Laser alignment of 1-pyrazoline at 100 GW/cm²

Treat 1-pyrazoline (SMILES C1CN=NC1) as a rigid rotor with polarizabilities 7.37, 8.7 and 5.94 Å³ along its principal axes of inertia a, b and c (B3LYP/def2-SVPD), in a linearly polarized, nonresonant laser. With no angular momentum about the polarization, a state is a function of the polarization's direction n = (x, y, z) in that frame. In GHz, with L = −i n×∇ on the unit sphere, rounded rotational constants, a coupling of 0.3163 per Å³·GW/cm² and an isotropic shift dropped,

H = 7.968 L_x² + 7.628 L_y² + 4.217 L_z² − 45.2x² − 87.3y².

Ignoring nuclear spin, bound the ground level E, the distance δ to the lowest level that is odd under n → −n, and the alignment ⟨y²⟩. All claims are about this model, not about experiment.

Bounds, including derived ones, are rounded outwards (lower ones down, upper ones up). Percentages come from the printed numbers.

Write X = x², Y = y² and Z = z², so that X + Y + Z = 1. Since ‖(iL_x − w·yz)ψ‖² ≥ 0, L_x² ≥ w(Z − Y) − w²YZ for any real w, and cyclically for the other axes. The choices w = (−2.66, 0.87, 2.48) give

7.968 L_x² ≥ −21.19488(Z − Y) − 56.3783808YZ,
7.628 L_y² ≥ 6.63636(X − Z) − 5.7736332ZX,
4.217 L_z² ≥ 10.45816(Y − X) − 25.9362368XY,

so H ≥ U ≈ −49.022X − 55.647Y − 27.831Z − 56.378YZ − 5.774ZX − 25.936XY. A quadratic on a triangle is lowest at a corner, or at a stationary point of an edge or of the inside. The corners give −49.022, −55.647 and −27.831, and the stationary points −59.265 at (0, 0.747, 0.253) and −59.242 at (0.372, 0.628, 0). Hence E ≥ −59.27, where the potential alone gives −87.3.

The table shows what each square is worth, with the other w's optimized again. If the w's add to zero, U is the local energy of the exponential of a quadratic form, as in Barta's method. Slack is the distance to the best upper bound below, −55.570493, relative to the zero-point energy 31.7.

choice | bound | slack
all three free | −59.27 | 12%
sum zero: (−2.74, 0.45, 2.29) | −59.40 | 12%
without 7.968 L_x² | −72.3 | 53%
without 7.628 L_y² | −59.60 | 13%
without 4.217 L_z² | −63.91 | 26%

From above, |y|² has ⟨y²⟩ = 5/7 and energy 12.185·4/3 − 87.3·5/7 − 45.2/7, so E ≤ −52.56, too high by 9.5% of the zero-point energy. To converge, keep the spherical harmonics of one parity up to degree J (Ritz's upper bound), and among the rest replace the potential by −87.3. That lowers H and leaves only degree J + 2 coupled, while higher degrees lie above 4.217(J + 4)(J + 5) − 87.3.

J (even, odd) | E | odd level | δ | time
0, 1 | [−68, −44] | [−56.2, −49.2] | [−13, 19] | 10 ms
2, 3 | [−55.77, −55.03] | [−53.455, −53.354] | [1.57, 2.42] | 10 ms
4, 5 | [−55.5712, −55.5658] | [−53.43673, −53.43632] | [2.1290, 2.1349] | 10 ms
6, 7 | [−55.570506, −55.570493] | [−53.43668586, −53.43668530] | [2.13380, 2.13383] | 20 ms

This passes the three squares at J = 2. Without the laser δ would be 11.845, so it is now 0.18 of that. E is concave in the coefficient 87.3 of −y², with slope −⟨y²⟩. It is at least −54.9925 at 86.4 and −56.1519 at 88.2, and at most −55.5704 midway. So (−54.9925 + 55.5704)/0.9 ≤ ⟨y²⟩ ≤ (−55.5704 + 56.1519)/0.9, and the b axis of 1-pyrazoline has 0.6421 ≤ ⟨y²⟩ ≤ 0.6462. The last Ritz state has means (0.196, 0.644, 0.16) for (X, Y, Z), uncertified.

Gaps and ratios use the printed bounds unless stated. Intermediate decimals and uncertified values are each rounded from full precision.